Is the ground state in a magnetic field rotationally symmetric?

(a) A particle in the plane has H = −∇² − BL + B²r²/4 + v, with L its angular momentum, B = 2 and v = r/2 + 8/r². Let E(m) be its lowest energy with L = m. Without a field the ground state has m = 0. Prove or refute that it still has.
(b) As in (a), with v = r + 8/r².
(c) As in (a), with v = 4r + 8/r².

Bounds are rounded outwards (lower ones down, upper ones up). Differences and percentages come from the rounded numbers as printed.

(a) For ψ = rᵐe^(imθ)f(r) with m ≥ 0, f is a radial function in 2m + 2 dimensions with V = v + B²r²/4 − mB, and E(−m) = E(m) + 2mB.

For m = 5, V = r² + r/2 − 10 + 8/r². Take f = φ = r⁷ e^(−5r), so that f′/φ = 7/r − 5. Averaging over the normalized φ², ⟨rⁿ⁺¹⟩/⟨rⁿ⟩ = (n + 26)/10, so ⟨1/r²⟩ = 1/6, ⟨1/r⟩ = 2/5, ⟨r⟩ = 13/5 and ⟨r²⟩ = 351/50. Then
  kinetic = ⟨25 − 70/r + 49/r²⟩ = 25 − 28 + 49/6 = 31/6
  potential = ⟨r² + r/2 − 10 + 8/r²⟩ = 351/50 + 13/10 − 10 + 4/3 = −26/75
and E(5) ≤ 31/6 − 26/75 = 241/50 = 4.82.

For m = 0, V = r² + r/2 + 8/r². For real W(r), integrating ‖ψ′ + Wψ‖² by parts gives H = A†A + U, with A = d/dr + W and U = V + div W − W², where div W = W′ + W/r (it is enough to treat ψ that vanish near r = 0). As A†A ≥ 0, E(0) ≥ inf U, and a number lies under U if the difference can be written with no negative term. With W = ar, U = (1 − a²)r² + r/2 + 2a + 8/r², and inf U is largest near a = 0.357. For W = r/2,
  div W = 1 and W² = r²/4
  U = 3r²/4 + r/2 + 1 + 8/r²
  r²(U − 20/3) = 3r⁴/4 + r³/2 − 17r²/3 + 8 = r(r − 5/3)²(3r/4 + 3) + (9/4)(r − 50/27)² + 23/81 ≥ 0
so E(0) ≥ 20/3 > 6.66.

So the claim is false. Uncertified, the levels for m = 0 to 5 are 8.589, 6.955, 5.941, 5.336, 4.972 and 4.749. The proved E(0) − E(5) ≥ 6.66 − 4.82 = 1.84 is 48% of the numerical difference.

(b) For m = 5, V = r² + r − 10 + 8/r². Take f = φ = r⁸ e^(−6r), so that f′/φ = 8/r − 6. Averaging over the normalized φ², ⟨rⁿ⁺¹⟩/⟨rⁿ⟩ = (n + 28)/12, so ⟨1/r²⟩ = 8/39, ⟨1/r⟩ = 4/9, ⟨r⟩ = 7/3 and ⟨r²⟩ = 203/36. Then
  kinetic = ⟨36 − 96/r + 64/r²⟩ = 36 − 128/3 + 512/39 = 84/13
  potential = ⟨r² + r − 10 + 8/r²⟩ = 203/36 + 7/3 − 10 + 64/39 = −181/468
and E(5) ≤ 84/13 − 181/468 = 2843/468 < 6.08.

For m = 0, V = r² + r + 8/r². With W = ar, U = (1 − a²)r² + r + 2a + 8/r², and inf U is largest near a = 0.381. For W = r/2,
  div W = 1 and W² = r²/4
  U = 3r²/4 + r + 1 + 8/r²
  r²(U − 61/8) = 3r⁴/4 + r³ − 53r²/8 + 8 = (r − 5/3)²(3r²/4 + 7r/2 + 47/18) + (25/72)(r − 22/15)² ≥ 0
so E(0) ≥ 61/8 > 7.62.

So the claim is false. Uncertified, the levels for m = 0 to 5 are 9.495, 7.883, 6.926, 6.398, 6.118 and 5.981. The proved E(0) − E(5) ≥ 7.62 − 6.08 = 1.54 is 44% of the numerical difference.

(c) For m = 3, V = r² + 4r − 6 + 8/r². Take f = φ = r⁵ e^(−5r), so that f′/φ = 5/r − 5. Averaging over the normalized φ², ⟨rⁿ⁺¹⟩/⟨rⁿ⟩ = (n + 18)/10, so ⟨1/r²⟩ = 25/68, ⟨1/r⟩ = 10/17, ⟨r⟩ = 9/5 and ⟨r²⟩ = 171/50. Then
  kinetic = ⟨25 − 50/r + 25/r²⟩ = 25 − 500/17 + 625/68 = 325/68
  potential = ⟨r² + 4r − 6 + 8/r²⟩ = 171/50 + 36/5 − 6 + 50/17 = 6427/850
and E(3) ≤ 325/68 + 6427/850 = 20979/1700 < 12.35.

For m = 0, V = r² + 4r + 8/r². With W = br + a/r, U = (1 − b²)r² + 4r + 2b − 2ab + (8 − a²)/r², and inf U is largest near a = −1.79 and b = 1.00. For W = r − 2/r,
  div W = 2 and W² = r² − 4 + 4/r²
  U = 4r + 6 + 4/r²
  r²(U − 27/2) = 4r³ − 15r²/2 + 4 = (r − 5/4)²(4r + 5/2) + 3/32 ≥ 0
so E(0) ≥ 27/2 = 13.5.

So the claim is false. Uncertified, the levels for m = 0 to 5 are 14.474, 12.990, 12.371, 12.292, 12.506 and 12.871. The proved E(0) − E(3) ≥ 13.5 − 12.35 = 1.15 is 53% of the numerical difference.